A renormalized lower bound for a spin-½ chain with XX, XZ and ZX terms

Each site n ∈ ℤ has a spin ½, with Pauli matrices Xₙ, Yₙ, Zₙ, and

H = Σₙ [−XₙXₙ₊₁ − 0.75 (XₙZₙ₊₁ + ZₙXₙ₊₁)].

Bound the ground-state energy per site, e, by consistent marginals that a matrix-product tensor compresses.

Bounds are rounded outwards (lower ones down, upper ones up). Gaps come from the printed numbers.

Take the matrix-product state with A(↑) = [[12, −2], [2, −1]] and A(↓) = [[7, 3], [−3, −1]]. On the entries 11, 12, 22 of a symmetric M, its transfer map M → ΣAMAᵀ is [[193, −6, 13], [3, −32, −1], [13, 2, 2]], with leading eigenvalue 193.80. Contracting with the left and right fixed points [[0.936, −0.012], [−0.012, 0.064]] and [[0.936, 0.012], [0.012, 0.064]] (shown rounded) gives ⟨XₙXₙ₊₁⟩ = 0.7237, ⟨XₙZₙ₊₁⟩ = 0.4707 and ⟨ZₙXₙ₊₁⟩ = 0.4707, so e ≤ −1.4297. Bond dimension χ = 16 gives e ≤ −1.430279. The best product state found has −1.401388, which puts the correlation energy at about 0.028891. Gaps to −1.430279, in brackets below, are fractions of that.

Minimizing the energy over density matrices of a window whose left and right marginals agree gives e ≥ −1.803 on 2 sites (13×), −1.458 on 3 (96%), −1.458 on 4 (96%), −1.4343 on 5 (14%), −1.4343 on 6 (14%) and −1.43100 on 7 (2.5%), the last in 2 s.

Beyond six sites, keep only ω = (1⊗W⊗1)ρ(1⊗W⊗1)ᵀ, of side 4χ², where W sends the inner spins to the product of their matrices: ↑↑ → [[140, −22], [22, −3]], ↑↓ → [[90, 38], [17, 7]], ↓↑ → [[90, −17], [−38, 7]], ↓↓ → [[40, 18], [−18, −8]], and so on. If R and L multiply in one more spin's matrix on the right and on the left, the next length's ω′ ⪰ 0 has tr_right ω′ = (1⊗R)ω(1⊗R)ᵀ and tr_left ω′ = (L⊗1)ω(L⊗1)ᵀ. The true state meets all these conditions whatever the tensor, so each entry below is a lower bound on e. A column ends when it stalls, closes the gap or grows costly.

sites | side of ρ | the tensor above | a χ = 3 tensor with energy −1.430277 | a χ = 4 tensor with energy −1.430279
8 | 256 | −1.43100 (2.5%), 0.2 s | −1.43100 (2.5%), 0.4 s | −1.43100 (2.5%), 3 s
12 | 4096 | −1.43075 (1.6%), 0.3 s | −1.430323 (0.15%), 1 s | −1.430313 (0.12%), 15 s
16 | 65536 | −1.43075 (1.6%), 0.4 s | −1.430304 (0.087%), 2 s | −1.430288 (0.031%), 33 s
24 | 2²⁴ | not run | −1.430303 (0.083%), 4 s | −1.430288 (0.031%), 59 s

Compression leaves a gap of 0.000009 at best in this table, 80 times smaller than the 0.000721 of seven full sites. A random χ = 2 tensor gives −1.43093 (2.3%) on 12 sites. Altogether −1.430288 ≤ e ≤ −1.430279. The lower bound comes from the table's entry for 24 sites and χ = 4, and the upper from the state with χ = 16, by separate certificates that are not printed.

uncertified mean | optimum on 24 sites, χ = 4 | a trial state of large χ
XₙXₙ₊₁ | 0.7289 | 0.7289
XₙZₙ₊₁ | 0.4676 | 0.4676
ZₙXₙ₊₁ | 0.4676 | 0.4676